Temple and Lehmann bounds for a harmonic trap with a Gaussian dimple in the s wave

In the continuum in three dimensions, H = −½∇² + V(r) (ħ = 1, unit mass), with V(r) = r²/2 − 20e^(−2r²). Bound the lowest level E with ℓ = 0, using N-term polynomials in r times r e^(−3r) or in r² times r e^(−3r²) as reduced radial functions. Errors are relative to the kinetic energy.

Bounds are rounded outwards (lower ones down, upper ones up), and Temple's parameter ρ is rounded down. Errors and the gap come from the printed numbers.

Temple's bound, E ≥ ⟨H⟩ − σ²/(ρ − ⟨H⟩) with σ² = ⟨H²⟩ − ⟨H⟩², follows from (H − E)(H − ρ) ≥ 0. It needs a ρ above ⟨H⟩ and no higher than the rest of this sector's spectrum. Interval arithmetic shows V ≥ 1.922 − 23.6273625 sech²(1.5r). That Pöschl–Teller potential, a constant plus ½[α²s(s − 1)/sinh²(αr) − α²b(b + 1) sech²(αr)] with α = 1.5, s = 1 and b = 4.11, adds ½[−α²(b − s − 2n)²] to that constant for n nodes. It therefore has its second level at 1.922 + ½[−(1.5·1.11)²] ≈ 0.536, so take ρ = 0.5. For reference, node counting gives −8.43976979 < E < −8.43976978, with a kinetic energy near 4.76. The tables give the N-term Ritz upper bound, that state's variance and Temple bound, and Lehmann's lower bound. Brackets give errors from the middle of the node count's interval.

For u = r e^(−3r), Hu/u = 3/r − 4.5 + 0.5r² − 20e^(−2r²). ⟨1/r⟩ = 3, ⟨r²⟩ = 1/3 ≈ 0.3333333 and ⟨e^(−2r²)⟩ ≈ 0.6196903, so ⟨H⟩ ≈ −7.72714. The square is 9/r² − 27/r + 20.25 + 3r − 4.5r² + 0.25r⁴ − 120e^(−2r²)/r + 180e^(−2r²) − 20r²e^(−2r²) + 400e^(−4r²), so ⟨H²⟩ ≈ 162.00 − 81.00 + 20.25 + 1.50 − 1.50 + 0.07 − 279.38 + 111.54 − 2.26 + 182.22 ≈ 113.44 and σ² ≈ 53.73. Temple subtracts 53.73/8.227 ≈ 6.531.
With u normalized and ru added, the matrices of 1, H and H² are S ≈ [[1, 0.5], [0.5, 0.333333]], H ≈ [[−7.72714, −3.80226], [−3.80226, −1.61974]] and G ≈ [[113.438, 18.2407], [18.2407, 18.9015]]. From the unrounded entries, Ritz's equation is λ² + 4.71837λ − 23.2943 ≈ 0. Lehmann's bound, the best Temple bound in the span, is the root below ρ of det(G − ρH − λ(H − ρS)), here λ² − 120.943λ − 1106.00 ≈ 0.
N | Ritz | its σ² | its Temple bound | Lehmann
1 | −7.72 (15%) | 53.7 | −14.26 (122%) | −14.26 (122%)
2 | −7.73 (15%) | 59.03 | −14.91 (136%) | −8.55 (2.3%)
3 | −8.20 (5.0%) | 9.40 | −9.29 (18%) | −8.522 (1.7%)
4 | −8.404 (0.75%) | 2.31 | −8.67 (4.8%) | −8.517 (1.6%)
6 | −8.424 (0.33%) | 4.06 | −8.88 (9.2%) | −8.479 (0.82%)
8 | −8.43779 (0.042%) | 0.105 | −8.4496 (0.21%) | −8.4449 (0.11%)
At N = 8 (2.6 s), the Ritz state's innermost 1% of probability carries 33% of σ², and its outermost 1% carries 27%.

For u = r e^(−3r²), Hu/u = 9 − 17.5r² − 20e^(−2r²). ⟨r²⟩ = 1/4 = 0.25 and ⟨e^(−2r²)⟩ = 3√3/8 ≈ 0.649519, so ⟨H⟩ ≈ −8.36538. The square is 81 − 315r² + 306.25r⁴ − 360e^(−2r²) + 700r²e^(−2r²) + 400e^(−4r²), so ⟨H²⟩ ≈ 81.0000 − 78.7500 + 31.9010 − 233.8269 + 85.2494 + 185.9032 ≈ 71.477 and σ² ≈ 1.497. Temple subtracts 1.497/8.865 ≈ 0.1689.
Adding r²u gives S ≈ [[1, 0.25], [0.25, 0.104167]], H ≈ [[−8.36538, −2.00861], [−2.00861, −0.387023]] and G ≈ [[71.4768, 17.7226], [17.7226, 4.94247]]. From the unrounded entries, Ritz's equation is λ² + 6.09865λ − 19.1263 ≈ 0. Lehmann's is λ² + 1.75443λ − 57.4538 ≈ 0.
N | Ritz | its σ² | its Temple bound | Lehmann
1 | −8.365 (1.6%) | 1.50 | −8.535 (2.0%) | −8.535 (2.0%)
2 | −8.380 (1.3%) | 1.21 | −8.517 (1.6%) | −8.508 (1.4%)
3 | −8.43834 (0.030%) | 0.0551 | −8.4446 (0.10%) | −8.4443 (0.095%)
4 | −8.43848 (0.027%) | 0.0440 | −8.4435 (0.078%) | −8.4420 (0.047%)
6 | −8.439724 (0.00096%) | 0.00200 | −8.43995 (0.0038%) | −8.43988 (0.0023%)
8 | −8.4397675 (0.000048%) | 0.000116 | −8.439781 (0.00024%) | −8.4397759 (0.00013%)
At N = 8 (0.1 s), the Ritz state's innermost 1% of probability carries 4% of σ², and its outermost 1% carries 47%. The node count's ρ = 0.76 would take Lehmann's bound to −8.4397733 (0.000074%).

With ρ = 0.5, the tables give at best −8.4397759 ≤ E ≤ −8.4397675, a gap of 0.00018%.